The mixture A₆B₄ in a three-dimensional trap, with Gaussian forces

Six bosons A of mass 1 and four bosons B of mass 1 move in ℝ³, each with p²/2m + ½mx² (ħ = ω = 1). A pair at distance r has V = 0.2 exp(−r²/2.25) for AA, V = −0.2 exp(−r²/2.25) for AB and V = −0.4 exp(−r²/2.25) for BB. E is the ground-state energy.

Bounds, including those on the pairs' levels, are rounded outwards (lower ones down, upper ones up). The gap and percentages come from the printed numbers.

The total mass is 6 + 4 = 10. Post's identity makes H − 3/2 a sum of pair terms ½wp² + ½kr² + V, with k = mm′/10 and w = (m + m′)²/(10mm′). Bazley's projection certifies their levels.
pair | number | k | w | √(wk) | first order | level ≥
AA | 15 | 1/10 | 2/5 | 0.2000 | 0.3000 + 0.0770 | 0.3712
AB | 24 | 1/10 | 2/5 | 0.2000 | 0.3000 − 0.0770 | 0.2173
BB | 6 | 1/10 | 2/5 | 0.2000 | 0.3000 − 0.1541 | 0.1240
So E ≥ 1.5 + 15 × 0.3712 + 24 × 0.2173 + 6 × 0.1240 = 13.0272.

The internal kinetic energy of A₆ and B₄ can be reshared, since any normalized mix of pᵢ − P/N, pⱼ − P′/N′ and two species' relative momentum is conjugate to r, with P and P′ their total momenta. A share s from N bosons of total mass M gives like pairs w = 4s/M, and n unlike pairs √w = Σ√(s(N − 1)²/Mn) + √((M + M′)²/10MM′n). A gives 0.41 (was 3/5) to AA and 0.59 (was 2/5) to AB; B gives 0.52 (was 3/5) to AB and 0.48 (was 2/5) to BB (0.27 s to optimize).
pair | w, rounded down | √(wk) | first order | level ≥
AA | 0.41 × 2/3 ≥ 0.27333 | 0.1653 | 0.2480 + 0.0875 | 0.3282
AB | [√(0.59 × 25/144) + √(0.52 × 3/32) + √(5/288)]² ≥ 0.45239 | 0.21269 | 0.3190 − 0.0737 | 0.2400
BB | 0.48 × 1 ≥ 0.48000 | 0.21909 | 0.3286 − 0.1443 | 0.1643
Now E ≥ 1.5 + 15 × 0.3282 + 24 × 0.2400 + 6 × 0.1643 = 13.1688.

From above take exp(−½Σar²), with a = 0.084 for AA, 0.12 for AB and 0.14 for BB. A pair has ⟨r²⟩ = (3/2)R and ⟨exp(−r²/2.25)⟩ = (1 + R/2.25)^(−3/2), where R is its resistance in a network of conductances a. Modes within A have stiffness 6 × 0.084 + 4 × 0.12 = 0.984 and within B have stiffness 6 × 0.12 + 4 × 0.14 = 1.28. Energies are rounded up.
pair | R | (3/4)a(1/m + 1/m′) | (3/4)kR | ⟨V⟩ | all such pairs
AA | 2/0.984 ≈ 2.0325 | 0.12600 | 0.15244 | 0.07617 | 5.31915
AB | (5/6)/0.984 + (3/4)/1.28 + 1/2.880 ≈ 1.78004 | 0.18000 | 0.13351 | −0.08343 | 5.52192
BB | 2/1.28 ≈ 1.5625 | 0.21000 | 0.11719 | −0.18135 | 0.87504
With the centre of mass, E ≤ 13.2162.

So 13.1688 ≤ E ≤ 13.2162. The gap 0.0474 is 1.1% of the trial state's Σ|⟨V⟩| = 4.23, and resharing closed 75% of Post's. Gaussians of the unrounded widths overshoot the reshared levels by totals of 0.0190 for AA, 0.0165 for AB and 0.0117 for BB, leaving 0.0002 for the trial state's extra kinetic energy and rounding. Attraction wins, as E is below the free 15.

Changing only AB gives:
V for AB | A's share to AB | Post | reshared | upper
0.2 exp(−r²/2.25) | 0.39 | 16.720 | 16.868 | 16.927
−0.1 exp(−r²/2.25) | 0.54 | 14.052 | 14.160 | 14.195
−0.4 exp(−r²/2.25) | 0.67 | 10.788 | 11.077 | 11.155